Ground state of a quantum tree with six Dirichlet ends

The wires are AB, DE, DG, EH, GI, HJ, GO, IO, IO of length 1; BC, BD, EF, HO, JO, JO of length 2. On each, the Hamiltonian is −d²/dx². At an end marked O, ψ = 0. At the vertices A to J, ψ is continuous and its outgoing slopes add up to zero. Bound the lowest level λ₁.

Bounds are rounded outwards (lower ones down, upper ones up), and the tabulated energies are rounded up. Gaps come from the printed bounds.

The total length is 21, and cutting AB, BC, BD or EF would isolate a part from O, so rearrangement onto an interval with one free end gives λ₁ ≥ π²/1764 ≥ 0.00559.

The torsion function w solves −w″ = 1. Its vertex values, named after the vertices, obey Σ(own − neighbour's)/ℓ = Σℓ/2, summed over a vertex's wires, of lengths ℓ:

2A − 2B = 1
−2A + 4B − C − D = 5
−B + C = 2
−B + 5D − 2E − 2G = 4
−2D + 5E − F − 2H = 4
−E + F = 2
−2D + 6G − 2I = 3
−2E + 5H − 2J = 4
−2G + 6I = 3
−2H + 4J = 5

So (A, B, C, D, E, F, G, H, I, J) = (1726, 1680, 1864, 944, 913, 1097, 423, 606, 187, 418)/92.

wire | ℓ | w, with x from the first end | maximum | ∫w | ∫w²
AB | 1 | 863/46 − x²/2 | 863/46 at A | 18.594 | 345.77
BC | 2 | 420/23 + 2x − x²/2 | 466/23 at C | 39.188 | 768.58
BD | 2 | 420/23 − 3x − x²/2 | 420/23 at B | 29.188 | 436.69
DE | 1 | 236/23 + 15x/92 − x²/2 | 10.27 at x = 15/92 | 10.176 | 103.56
DG | 1 | 236/23 − 475x/92 − x²/2 | 236/23 at D | 7.513 | 59.11
EF | 2 | 913/92 + 2x − x²/2 | 11.92 at F | 22.514 | 254.16
EH | 1 | 913/92 − 261x/92 − x²/2 | 9.924 at E | 8.339 | 70.46
GI | 1 | 423/92 − 95x/46 − x²/2 | 4.598 at G | 3.399 | 12.10
HJ | 1 | 303/46 − 71x/46 − x²/2 | 303/46 at H | 5.649 | 32.26
GO | 1 | 423/92 − 377x/92 − x²/2 | 4.598 at G | 2.382 | 7.44
HO | 2 | 303/46 − 211x/92 − x²/2 | 303/46 at H | 7.254 | 33.58
IO | 1 | 187/92 − 141x/92 − x²/2 | 2.033 at I | 1.100 | 1.55
IO | 1 | 187/92 − 141x/92 − x²/2 | 2.033 at I | 1.100 | 1.55
JO | 2 | 209/46 − 117x/92 − x²/2 | 209/46 at J | 5.210 | 17.06
JO | 2 | 209/46 − 117x/92 − x²/2 | 209/46 at J | 5.210 | 17.06

For a positive function, the least value of −w″/w is a lower bound (Barta), so λ₁ ≥ 1/max w ≥ 0.04935. As a trial state, w gives λ₁ ≤ ∫w/∫w² ≈ 166.82/2160.9, at most 0.07720.

A bound on λ₂ comes from the trace of the Green function. Between vertices it is the inverse R of the conductance matrix, and 46R has the lower triangle

A: 186
B: 140 140
C: 140 140 232
D: 48 48 48 48
E: 32 32 32 32 52
F: 32 32 32 32 52 144
G: 18 18 18 18 12 12 24
H: 16 16 16 16 26 26 6 36
I: 6 6 6 6 4 4 8 2 18
J: 8 8 8 8 13 13 3 18 1 32

Setting ψ = 0 at all vertices lowers no level, and reduces Σ1/λₙ by T = Σℓ(Rᵤᵤ + Rᵤᵥ + Rᵥᵥ)/3 = (466 + 1024 + 472 + 132 + 90 + 496 + 114 + 50 + 86 + 24 + 72 + 18 + 18 + 64 + 64)/138 = 1595/69. It leaves the lowest levels π²/4 and π²/4. So 1/λ₁ ≤ T + 4/π², or λ₁ ≥ 0.04251, and 1/λ₂ ≤ T + 8/π² − 1/0.07720, or λ₂ ≥ 0.0911.

The energy of w is 166.82/2160.9 ≈ 0.07720, and its variance is 21/2160.9 − 0.07720² ≈ 0.00376. Temple's bound is 0.07720 − 0.00376/(0.0911 − 0.07720), which leaves nothing. Each further step solves −v″ = w and replaces w by v. The table gives its energy and variance, and Temple's bound both with λ₂ ≥ 0.0911 and with λ₂ ≥ 0.226, which an exact count of levels proves.

step | upper | variance | lower, with 0.0911 | with 0.226 | smaller gap/upper | time so far
1 | 0.07720 | 0.00376 | no bound | 0.05193 | 33% | <1 ms
2 | 0.069621 | 9.85×10⁻⁵ | 0.06503 | 0.06899 | 0.91% | 2 ms
3 | 0.069116 | 7.93×10⁻⁶ | 0.068755 | 0.069065 | 0.074% | 3 ms
4 | 0.06907102 | 7.23×10⁻⁷ | 0.0690381 | 0.0690664 | 0.0067% | 5 ms